Consistent marginals for a spin-½ chain of period two with YXY, ZX, ZZ and X terms

Each cell n ∈ ℤ has two spins ½, with Pauli matrices (Xₙ, Yₙ, Zₙ) and (X′ₙ, Y′ₙ, Z′ₙ), and

H = Σₙ [−Y′ₙXₙ₊₁Y′ₙ₊₁ − 0.75 Z′ₙXₙ₊₁ + 0.25 ZₙX′ₙ − 2 ZₙZ′ₙ + 0.5 Xₙ].

Bound the ground-state energy per cell, e, by requiring a cluster's density matrix to look translation invariant.

Gaps and percentages come from the printed, rounded numbers, unless stated otherwise.

On the consecutive sites 1, 1′, 2, 2′ (written 1…2′), sharing each term equally among its copies gives

K = −Y′₁X₂Y′₂ − (3/4) Z′₁X₂ + (1/8) (Z₁X′₁ + Z₂X′₂) − Z₁Z′₁ − Z₂Z′₂ + (1/4) (X₁ + X₂),

whose translates add up to H. The lowest of the 16 levels of K is −2.8443. So e ≥ −2.8443 (bounds are verified and rounded outwards). Averaged over translations, the true state has the same reduced density matrix (marginal) on sites 1, 1′ and on 2, 2′, and minimizing ⟨K⟩ under that condition raises the bound to −2.7686. To see what matters, each row below requires one more operator to have the same mean on all its copies in the cluster. Each was picked for its gain and simplicity, from up to 13 tried at that step.

operator | copies' means in the previous optimal density matrix | e ≥ | part of the full gain so far | lost if only this row is dropped (from unrounded values)
Zₙ | −0.58, 0.00 | −2.8244 | 26% | 37%
Xₙ | −0.69, −0.32 | −2.7978 | 61% | 30%
Z′ₙ | −0.48, −0.65 | −2.7823 | 82% | 15%
X′ₙ | −0.02, 0.48 | −2.7731 | 94% | 14%
XₙZ′ₙ | 0.151, 0.095 | −2.7715 | 96% | 3%
ZₙZ′ₙ | 0.748, 0.789 | −2.7697 | 99% | 2%

The multipliers of these conditions add terms that cancel between translates. Rounded, they give the certificate

K′ = −Y′₁X₂Y′₂ − 0.75 Z′₁X₂ + 0.125 Z₁X′₁ + 0.125 Z₂X′₂ − 1.08 Z₁Z′₁ − 0.92 Z₂Z′₂ + 0.08 X₁ + 0.42 X₂ − 0.36 Z₁ + 0.36 Z₂ + 0.26 Z′₁ − 0.26 Z′₂ − 0.02 X′₁ + 0.02 X′₂ + 0.06 X₁Z′₁ − 0.06 X₂Z′₂.

The lowest of the 16 levels of K′ is −2.7737. So e ≥ −2.7737. The last row's −2.7697 uses the multipliers before rounding, and the full −2.7686 uses all the conditions, in separate certificates.

Matrix-product states of bond dimension χ give e ≤ −2.572 (χ = 2), −2.673 (χ = 4), −2.6825 (χ = 8) and −2.6838 (χ = 16 to 32). The best product state found has −2.3692, so the correlation energy is about 0.3146. The table's three lower bounds impose no condition, equal means for the terms of H, and equal marginals. The gap from the third to −2.6838 is given relative to the correlation energy.

best cluster tried of each length | states | no condition | terms of H | marginals | gap | time
1′, 2, 2′ | 8 | −3.178 | −3.178 | −3.178 | 157% | 0.01 s
1…2′ | 16 | −2.8443 | −2.836 | −2.7686 | 27% | 0.02 s
1′…3′ | 32 | −2.912 | −2.793 | −2.721 | 12% | 0.02 s
1…3′ | 64 | −2.822 | −2.750 | −2.696 | 3.9% | 0.06 s
1′…4′ | 128 | −2.826 | −2.745 | −2.6891 | 1.7% | 0.3 s
1…4′ | 256 | −2.778 | −2.728 | −2.6891 | 1.7% | 4 s

Hence −2.6891 ≤ e ≤ −2.6838. The lower bound comes from the marginals on sites 1′…4′, by a separate certificate that is not printed. On sites 1…4′, operators outside H close 88% of the gap left at −2.728.

uncertified mean (a selection) | optimum on 4 spins | on 8 | trial state
Y′ₙXₙ₊₁Y′ₙ₊₁ | 0.577 | 0.520 | 0.524
Z′ₙXₙ₊₁ | 0.503 | 0.408 | 0.396
ZₙX′ₙ | −0.086 | −0.089 | −0.089
ZₙZ′ₙ | 0.772 | 0.782 | 0.782
Xₙ | −0.496 | −0.555 | −0.555
Zₙ | −0.392 | −0.456 | −0.434
Z′ₙ | −0.423 | −0.501 | −0.469
X′ₙ | 0.030 | 0.037 | 0.036

The optimum has entropy 0.99 bits on sites 1…2′ but 1.09 on 1, 1′, a drop that no translation-invariant state can have. On 1…4′ the drop is 0.93 bits.

With coefficient g on O = Xₙ, equal marginals within sites 1′…4′ and freshly optimized trial states with χ ≤ 16 give:

g | e ≥ | e ≤ | product state | gap | ⟨O⟩ at the optimum | in the trial state
0.25 | −2.5661 | −2.5564 | −2.2478 | 3.1% | −0.404 | −0.458
0.5 | −2.6891 | −2.6838 | −2.3692 | 1.7% | −0.555 | −0.555
0.75 | −2.8380 | −2.8321 | −2.5098 | 1.8% | −0.633 | −0.628
1 | −3.0038 | −2.9964 | −2.6664 | 2.2% | −0.691 | −0.685
1.5 | −3.3713 | −3.3613 | −3.0177 | 2.9% | −0.774 | −0.769